Weighted cluster bounds for the Kondo–Hubbard model on the tetrahelix at n = 1

Spin-½ electrons move on an infinite one-dimensional lattice. Each site i also has a localized spin ½, labelled i′. The bonds are of three types:
  α (first neighbours): j–(j+1), with t = 1
  β (second neighbours): j–(j+2), with t = 0.5
  γ (third neighbours): j–(j+3), with t = 0.25
Each site has six bonds.

  H = −Σ_bonds t T_ij + Σ_sites [U d_i + J_K S_i·S_i′],

with T_ij = Σ_σ (c†_iσ c_jσ + h.c.), n_i = n_i↑ + n_i↓, d_i = n_i↑ n_i↓ and S_i the spin at i. Here U = 5 and J_K = 3. There is n = 1 electron per site, and e is the ground-state energy per site. How well do clusters of 2 to 5 sites, and stars, bound e from below?

Bounds are rounded outwards (lower ones down, upper ones up), and levels are rounded down unless marked “about”. Unless stated otherwise, gaps and percentages come from the printed numbers.

Single bonds. Sharing each site's terms equally among its bonds writes H as a sum of two-site operators h.
  α, 1 per cell: h = −T_12 + 0.5(S_1·S_1′ + S_2·S_2′) + (5/6)(d_1 + d_2). With N = 0 to 4 electrons the lowest levels are 0, −0.125 − 0.25√21 ≥ −1.2707, −1.7202, 17/24 − 0.25√21 ≥ −0.4374 and 5/3.
  β, 1 per cell: h = −0.5 T_12 + 0.5(S_1·S_1′ + S_2·S_2′) + (5/6)(d_1 + d_2). The levels are 0, −0.125 − 0.25√7 ≥ −0.7865, −0.9624, 17/24 − 0.25√7 ≥ 0.0468 and 5/3.
  γ, 1 per cell: h = −0.25 T_12 + 0.5(S_1·S_1′ + S_2·S_2′) + (5/6)(d_1 + d_2). The levels are 0, −0.125 − 0.25√3 ≥ −0.5581, −0.7932, 17/24 − 0.25√3 ≥ 0.2753 and 5/3.
The minima add, so e ≥ −1.7202 − 0.9624 − 0.7932 = −3.4758.

Stars. Give each site its own terms, with μ = 2.5, and half of each of its bonds. Its neighbours then enter through a single orbital 2, with hopping ½√(Σt²).
  Σt² = 2 × 1² + 2 × 0.5² + 2 × 0.25², so h = −√0.65625 T_12 + 3 S_1·S_1′ + 5 d_1 − 2.5 n_1, with lowest levels 0, −2.375 − 0.125√403 ≥ −4.8844, −4.9034, −2.375 − 0.125√403 ≥ −4.8844 and 0 for N = 0 to 4.
So e ≥ −4.9034 + 2.5 = −2.4034.

Upper bounds come from trial states. Uncorrelated sites, filled at random so as to minimize just the on-site terms, have energy −2.25. A Fermi sea among frozen local spins (hardly any net spin) gives e ≤ −1.0570. Matrix-product states of bond dimension 16, 40 and 100 give e ≤ −2.3910, −2.3920 and −2.3921. A gap is the distance from a lower bound to −2.3921, relative to the energy −2.25 + 2.3921 = 0.1421 gained over the uncorrelated sites.

Anderson's clusters. Averaging a ground state over the lattice's symmetries keeps its energy and gives equivalent terms equal means. So if a cluster operator h has the same total coefficient, for each type of term, as one cell of H − μ Σ n_i, then e − μ = ⟨h⟩, which is at least the lowest level λ of h over all sectors of particle number and Sᶻ. Each bound has its own best μ, and a cluster's means refer to a mixture of the lowest states of h with the right density. The table gives the lower bound on e when each total is shared equally, and when the shares are optimized.
row | sites | shape | bonds | largest sector | equal weights | optimized | gap | seconds
(a) | 0 1 3 | triangle | 1α 1β 1γ | 56 | −2.7762 | −2.6234 | 163% | 0.1
(b) | 0 1 2 3 | complete graph | 3α 2β 1γ | 346 | −2.4797 | −2.4768 | 60% | 0.2
(c) | 0 1 2 3 4 | seven triangles | 4α 3β 2γ | 2252 | −2.4495 | −2.4207 | 20% | 2
No row reaches the star bound.

Number the sites as listed, from 1. Row (a) has bonds α 12, β 23, γ 13. Its optimized weights, at μ = 2.38, round to
  h = −T_12 − 0.5 T_23 − 0.25 T_13 + 0.66 S_1·S_1′ + 2.34 S_2·S_2′ + 2.22 d_1 + 2.79 d_2 − 0.01 d_3 − 1.09 n_1 − 1.28 n_2 − 0.01 n_3.
With 0, 1, 2, … electrons the lowest levels are about 0.00, −3.55, −5.007, −5.003, −4.995, −3.46, 0.24. The proved minimum gives e ≥ −5.0070 + 2.38 = −2.6270. A separate certificate, not shown, has less rounded coefficients, and its own minimum over all particle numbers gives −2.6234.

Row (b) has bonds α 12 23 34, β 13 24, γ 14. Its optimized weights, at μ = 0, round to
  h = −0.63(T_12 + T_34)/2 − 0.37 T_23 − 0.5(T_13 + T_24)/2 − 0.25 T_14 + 1.11(S_1·S_1′ + S_4·S_4′)/2 + 1.89(S_2·S_2′ + S_3·S_3′)/2 + 2.13(d_1 + d_4)/2 + 2.87(d_2 + d_3)/2 + 0.13(n_1 + n_4)/2 − 0.13(n_2 + n_3)/2.
The levels are about 0.00, −1.33, −2.04, −2.34, −2.477, −1.17, 0.53, 2.63, 5.00. The proved minimum gives e ≥ −2.4768.

Row (c) has bonds α 12 23 34 45, β 13 24 35, γ 14 25. In its certificate, at μ = 2.29, h is the sum over rows of the coefficient times the average of the operators.
operators | equal share | mean at equal shares (uncertified) | optimized coefficient, rounded
T_ij on α bonds, total −1:
  T_12, T_45 | 1/2 | 0.29 | −0.33
  T_23, T_34 | 1/2 | 0.29 | −0.67
T_ij on β bonds, total −0.5:
  T_13, T_35 | 2/3 | 0.18 | −0.25
  T_24 | 1/3 | 0.18 | −0.25
S_i·S_i′, total 3:
  S_1·S_1′, S_5·S_5′ | 2/5 | −0.72 | 0.03
  S_2·S_2′, S_4·S_4′ | 2/5 | −0.71 | 2.03
  S_3·S_3′ | 1/5 | −0.71 | 0.94
d_i, total 5:
  d_1, d_5 | 2/5 | 0.02 | 0
  d_2, d_4 | 2/5 | 0.02 | 3.22
  d_3 | 1/5 | 0.03 | 1.78
n_i, total −2.29:
  n_1, n_5 | 2/5 | 1.00 | 0
  n_2, n_4 | 2/5 | 1.00 | −1.49
  n_3 | 1/5 | 1.00 | −0.8
The terms that leave no choice add −0.25(T_14 + T_25)/2.
The levels are about 0.00, −2.00, −3.43, −4.691, −4.702, −4.711, −4.698, −4.679, −3.30, −1.55, 0.42. The proved minimum gives e ≥ −4.7107 + 2.29 = −2.4207.

Reweighting (c) gains 0.0288, or 50% of its gap at equal weights. By the unrounded bounds of separate runs, reweighting only S_i·S_i′ gives 34% of that gain, only d_i gives 9%, only n_i gives under 1% and only T_ij gives under 1%. Reweighting all but S_i·S_i′ gives 88%, all but d_i gives 59%, all but n_i gives 72% and all but T_ij gives 38%.

The gap 0.0286 of (c) splits among the terms of H by the difference of their uncertified means:
term | coefficient per site | mean in the bound | in the best trial state | part of the gap
T_ij on α bonds | −1 | 0.2283 | 0.2259 | 0.0024
T_ij on β bonds | −0.5 | 0.1637 | 0.1051 | 0.0293
T_ij on γ bonds | −0.25 | 0.1651 | 0.0500 | 0.0288
S_i·S_i′ | 3 | −0.7197 | −0.7253 | −0.0168
d_i | 5 | 0.0180 | 0.0150 | −0.0150
These approximate parts add up to 0.0287.

Result: −2.4034 ≤ e ≤ −2.3921, a gap of 8.0%. The lower bound comes from the stars, as worked above.